A one-dimensional mixture of three Bose gases with contact repulsion

Spinless particles fill an infinite line, with ħ = 1, total density 1 and pair potentials λc δ(x − x′). We bound the ground-state energy per particle, E, at λ = 0.02, 0.2, 1 and 2.

Species | Density | Mass | c with A | c with B | c with C
A (boson) | 0.1 | 1 | 8 | 2 | 2
B (boson) | 0.3 | 1 | 2 | 5 | 1
C (boson) | 0.6 | 1 | 2 | 1 | 6

Bounds on E and e(γ) are rounded outwards (lower ones down, upper ones up). Gaps come from the printed numbers.

A Lieb–Liniger gas of density n, inverse mass μ and coupling g has the energy density μn³e(γ)/2, with γ = g/(μn). Here e rises from γ at weak coupling to π²/3, and is enclosed from its integral equation, at the unrounded γ. The lowest state of any symmetry is bosonic, so this is a lower bound for any set of species that share μ and g. Split H into such pieces, where the μ's of those that hold a species add to at most its 1/mass, and the g's of those that hold a pair to at most its λc. The pieces' energies add to a lower bound.

λ | Piece | n | μ | g | γ | e(γ) ≥ | Energy
0.02 | ABC | 1 | 0.22 | 0.02 | 0.0909 | 0.079811 | 0.008779
0.02 | AB | 0.4 | 0.21 | 0.02 | 0.238 | 0.19244 | 0.001293
0.02 | AC | 0.7 | 0.17 | 0.02 | 0.168 | 0.14065 | 0.004101
0.02 | A | 0.1 | 0.4 | 0.1 | 2.50 | 1.2117 | 0.000242
0.02 | B | 0.3 | 0.57 | 0.06 | 0.351 | 0.27058 | 0.002082
0.02 | C | 0.6 | 0.61 | 0.08 | 0.219 | 0.17829 | 0.011746
So E ≥ 0.02824.
0.2 | ABC | 1 | 0.24 | 0.2 | 0.833 | 0.5547 | 0.06656
0.2 | AB | 0.4 | 0.25 | 0.2 | 2.00 | 1.050 | 0.00840
0.2 | AC | 0.7 | 0.19 | 0.2 | 1.50 | 0.8637 | 0.02814
0.2 | A | 0.1 | 0.32 | 1 | 31.3 | 2.907 | 0.00047
0.2 | B | 0.3 | 0.51 | 0.6 | 3.92 | 1.568 | 0.01080
0.2 | C | 0.6 | 0.57 | 0.8 | 2.34 | 1.162 | 0.07153
So E ≥ 0.1859.
1 | ABC | 1 | 0.38 | 1 | 2.63 | 1.250 | 0.2375
1 | AB | 0.4 | 0.38 | 1 | 6.58 | 1.992 | 0.0242
1 | AC | 0.7 | 0.204 | 1 | 7.00 | 2.042 | 0.0714
1 | A | 0.1 | 0.036 | 5 | 1390 | 3.280 | 0.0001
1 | B | 0.3 | 0.24 | 3 | 41.7 | 2.996 | 0.0097
1 | C | 0.6 | 0.416 | 4 | 16.0 | 2.609 | 0.1172
So E ≥ 0.460.
2 | ABC | 1 | 0.51 | 2 | 3.92 | 1.568 | 0.3998
2 | AB | 0.4 | 0.28 | 2 | 17.9 | 2.667 | 0.0239
2 | AC | 0.7 | 0.207 | 2 | 13.8 | 2.522 | 0.0895
2 | A | 0.1 | 0.003 | 10 | 33300 | 3.288 | 5×10⁻⁶
2 | B | 0.3 | 0.21 | 6 | 95.2 | 3.155 | 0.0089
2 | C | 0.6 | 0.283 | 8 | 47.1 | 3.027 | 0.0925
So E ≥ 0.614.

From above, a group of species shares one Lieb–Liniger wavefunction, with μ averaged over its particles and g over its pairs. Groups that overlap are independent, and add the mean field λc n n′ for each two of their species. Separate domains divide the line; n is then the density inside one, and its energy is weighted by its share.

λ | Group | Domain (share) | n | μ | g | γ | e(γ) ≤ | Energy
0.02 | A | 1 (1) | 0.1 | 1 | 0.16 | 1.60 | 0.90239 | 0.000451
0.02 | B | 1 (1) | 0.3 | 1 | 0.1 | 0.333 | 0.25883 | 0.003494
0.02 | C | 1 (1) | 0.6 | 1 | 0.12 | 0.200 | 0.16463 | 0.017780
Mean field adds 0.007200, so E ≤ 0.02893.
0.2 | A | 1 (1) | 0.1 | 1 | 1.6 | 16.0 | 2.609 | 0.00130
0.2 | B | 1 (1) | 0.3 | 1 | 1 | 3.33 | 1.436 | 0.01939
0.2 | C | 1 (1) | 0.6 | 1 | 1.2 | 2.00 | 1.051 | 0.11351
Mean field adds 0.07200, so E ≤ 0.2062.
1 | AB | 1 (1) | 0.4 | 1 | 65/16 | 10.2 | 2.322 | 0.0743
1 | C | 1 (1) | 0.6 | 1 | 6 | 10.0 | 2.311 | 0.2496
Mean field adds 0.3000, so E ≤ 0.624.
2 | A | 1 (0.12) | 5/6 | 1 | 16 | 19.2 | 2.705 | 0.0939
2 | B | 2 (0.88) | 15/44 | 1 | 10 | 29.3 | 2.886 | 0.0503
2 | C | 2 (0.88) | 15/22 | 1 | 12 | 17.6 | 2.661 | 0.3711
Mean field adds 0.4091, so E ≤ 0.925.

Method | λ = 0.02 | λ = 0.2 | λ = 1 | λ = 2
E ≥, pieces of one species (0.03 s per λ) | 0.02172 | 0.1341 | 0.286 | 0.335
E ≥, pieces of up to two species (0.07 s) | 0.02817 | 0.1839 | 0.438 | 0.561
E ≥, pieces of up to three species (0.07 s) | 0.02824 | 0.1859 | 0.460 | 0.614
E ≤, all independent | 0.02893 | 0.2062 | 0.647 | 1.056
E ≤, one group | 0.03048 | 0.2364 | 0.728 | 1.011
E ≤, all apart | 0.05059 | 0.3597 | 0.947 | 1.208
E ≤, best grouping | 0.02893 | 0.2062 | 0.624 | 0.925
best gap/upper bound | 2.4% | 9.8% | 26% | 34%